Landau levels with both Rashba and Dresselhaus coupling

An electron in the continuum plane has H = ½π² + 0.2(σ_xπ_y − σ_yπ_x) + 0.8(σ_xπ_x − σ_yπ_y) + 0.25σ_z, with π = p + 0.25(−y, x) for a field B = 0.5, Pauli matrices σ and ħ = m = e = 1. With n the Landau index, the parity (−1)ⁿσ_z is conserved. Enclose E, the second Landau level of parity +1.

Bounds, including intermediate ones, are rounded outwards (lower ones down, upper ones up). Relative gaps come from the printed numbers.

The state (n, σ_z) has energy ½(n + ½) + 0.25σ_z. The Rashba term joins (n, ↑) to (n + 1, ↓), with the squared element 2·0.5·0.2²(n + 1) = 0.04(n + 1). The Dresselhaus term joins (n, ↓) to (n + 1, ↑), with 0.64(n + 1). The sector is a chain with energies aᵢ and bonds bᵢ from i to i + 1:
i | n, spin | aᵢ | bᵢ²
0 | 0, ↑ | 0.5 | 0.04
1 | 1, ↓ | 0.5 | 1.28
2 | 2, ↑ | 1.5 | 0.12
3 | 3, ↓ | 1.5 | 2.56
4 | 4, ↑ | 2.5 | 0.2
5 | 5, ↓ | 2.5 | 3.84
6 | 6, ↑ | 3.5 | 0.28
7 | 7, ↓ | 3.5 | 5.12
8 | 8, ↑ | 4.5 | 0.36
9 | 9, ↓ | 4.5 | 6.4
10 | 10, ↑ | 5.5 | 0.44
11 | 11, ↓ | 5.5 | 7.68
12 | 12, ↑ | 6.5 | 0.52
13 | 13, ↓ | 6.5 | 8.96

Cutting the chain gives upper bounds. For lower bounds, Cauchy–Schwarz trades each bond b of the tail for shifts −w and −b²/w of its two sites. If the tail then stays above ε, there are at most as many levels below ε as negative pivots dᵢ = aᵢ − ε − bᵢ²/dᵢ₊₁.

Keep 6 sites, with w alternating between 1.3 and 0.15 from b₅ on. Site 6 becomes 3.5 − 0.15 − 3.84/1.3 ≥ 0.396, and site 7 becomes 3.5 − 1.3 − 0.28/0.15 ≥ 0.333. Every two sites these rise by 0.015 and 0.47. At ε = 0.252:
  d₅ = 2.248 − 1.3 ≈ 0.948
  d₄ = 2.248 − 0.2/0.948 ≈ 2.03703
  d₃ = 1.248 − 2.56/2.03703 ≈ −0.00873
  d₂ = 1.248 + 0.12/0.00873 ≈ 14.99
  d₁ = 0.248 − 1.28/14.99 ≈ 0.1626
  d₀ = 0.248 − 0.04/0.1626 ≈ 0.0020
With one negative pivot, E ≥ 0.252. The plain cut at ε = 0.293 has
  d₅ = 2.207
  d₄ = 2.207 − 0.2/2.207 ≈ 2.116379
  d₃ = 1.207 − 2.56/2.116379 ≈ −0.002613
  d₂ = 1.207 + 0.12/0.002613 ≈ 47.1
  d₁ = 0.207 − 1.28/47.1 ≈ 0.180
  d₀ = 0.207 − 0.04/0.180 ≈ −0.015
With two negative pivots, E ≤ 0.293.

Keep 12 sites, with w alternating between 1.3 and 0.11 from b₁₁ on. Site 12 becomes 6.5 − 0.11 − 7.68/1.3 ≥ 0.48230769, and site 13 becomes 6.5 − 1.3 − 0.52/0.11 ≥ 0.47272727. Every two sites these rise by 0.015 and 0.27. At ε = 0.25627367:
  d₁₁ = 5.24372633 − 1.3 ≈ 3.94372633
  d₁₀ = 5.24372633 − 0.44/3.94372633 ≈ 5.132156722
  d₉ = 4.24372633 − 6.4/5.132156722 ≈ 2.996687249
  d₈ = 4.24372633 − 0.36/2.996687249 ≈ 4.123593673
  d₇ = 3.24372633 − 5.12/4.123593673 ≈ 2.002090901
  d₆ = 3.24372633 − 0.28/2.002090901 ≈ 3.10387254021
  d₅ = 2.24372633 − 3.84/3.10387254021 ≈ 1.00656212617
  d₄ = 2.24372633 − 0.2/1.00656212617 ≈ 2.04503019908
  d₃ = 1.24372633 − 2.56/2.04503019908 ≈ −0.00808892493
  d₂ = 1.24372633 + 0.12/0.00808892493 ≈ 16.07882507
  d₁ = 0.24372633 − 1.28/16.07882507 ≈ 0.1641185232
  d₀ = 0.24372633 − 0.04/0.1641185232 ≈ 0.000000033
With one negative pivot, E ≥ 0.25627367. The plain cut at ε = 0.25627381 has
  d₁₁ = 5.24372619
  d₁₀ = 5.24372619 − 0.44/5.243726 ≈ 5.1598164
  d₉ = 4.24372619 − 6.4/5.1598164 ≈ 3.00337198
  d₈ = 4.24372619 − 0.36/3.00337198 ≈ 4.123860918
  d₇ = 3.24372619 − 5.12/4.123860918 ≈ 2.002171224
  d₆ = 3.24372619 − 0.28/2.002171224 ≈ 3.1038780109
  d₅ = 2.24372619 − 3.84/3.1038780109 ≈ 1.0065641667
  d₄ = 2.24372619 − 0.2/1.0065641667 ≈ 2.04503046188
  d₃ = 1.24372619 − 2.56/2.04503046188 ≈ −0.00808890406
  d₂ = 1.24372619 + 0.12/0.00808890406 ≈ 16.0788632
  d₁ = 0.24372619 − 1.28/16.0788632 ≈ 0.164118572
  d₀ = 0.24372619 − 0.04/0.164118572 ≈ −0.000000035
With two negative pivots, E ≤ 0.25627381.

In exact arithmetic, with gaps relative to the cyclotron energy 0.5:
sites | first w | lower | upper | relative gap | seconds
2 | 1.3 | −0.03 | 0.71 | 1.5 | 0.02
3 | 0.53 | −0.03 | 0.53 | 1.1 | 0.03
4 | 1.3 | 0.21 | 0.53 | 0.64 | 0.04
5 | 0.22 | 0.248 | 0.322 | 0.15 | 0.03
6 | 1.3 | 0.252 | 0.293 | 0.082 | 0.03
8 | 1.3 | 0.2561 | 0.2576 | 0.0030 | 0.04
10 | 1.3 | 0.256272 | 0.256292 | 4.0e-5 | 0.03
12 | 1.3 | 0.25627367 | 0.25627381 | 2.8e-7 | 0.03
15 | 0.11 | 0.25627367808 | 0.25627367811 | 6.0e-11 | 0.03

The eigenstate's weights on sites 0 to 11 are about 0.0376, 0.0559, 2.8e-4, 0.5075, 0.3107, 0.0613, 0.0244, 0.0017, 5.1e-4, 2.1e-5, 5.0e-6 and 1.4e-7 (uncertified). They give ⟨σ_z⟩ ≈ −0.253.

The first three levels of each parity:
parity | level | lower | upper
+1 | 1 | −0.31344 | −0.31343
+1 | 2 | 0.25627 | 0.25628
+1 | 3 | 0.53517 | 0.53518
−1 | 1 | −0.47322 | −0.47321
−1 | 2 | −0.02984 | −0.02983
−1 | 3 | 0.58076 | 0.58077
The ground level has parity −1, and the first gap lies between 0.15977 and 0.15979, against 0.5 without spin–orbit coupling.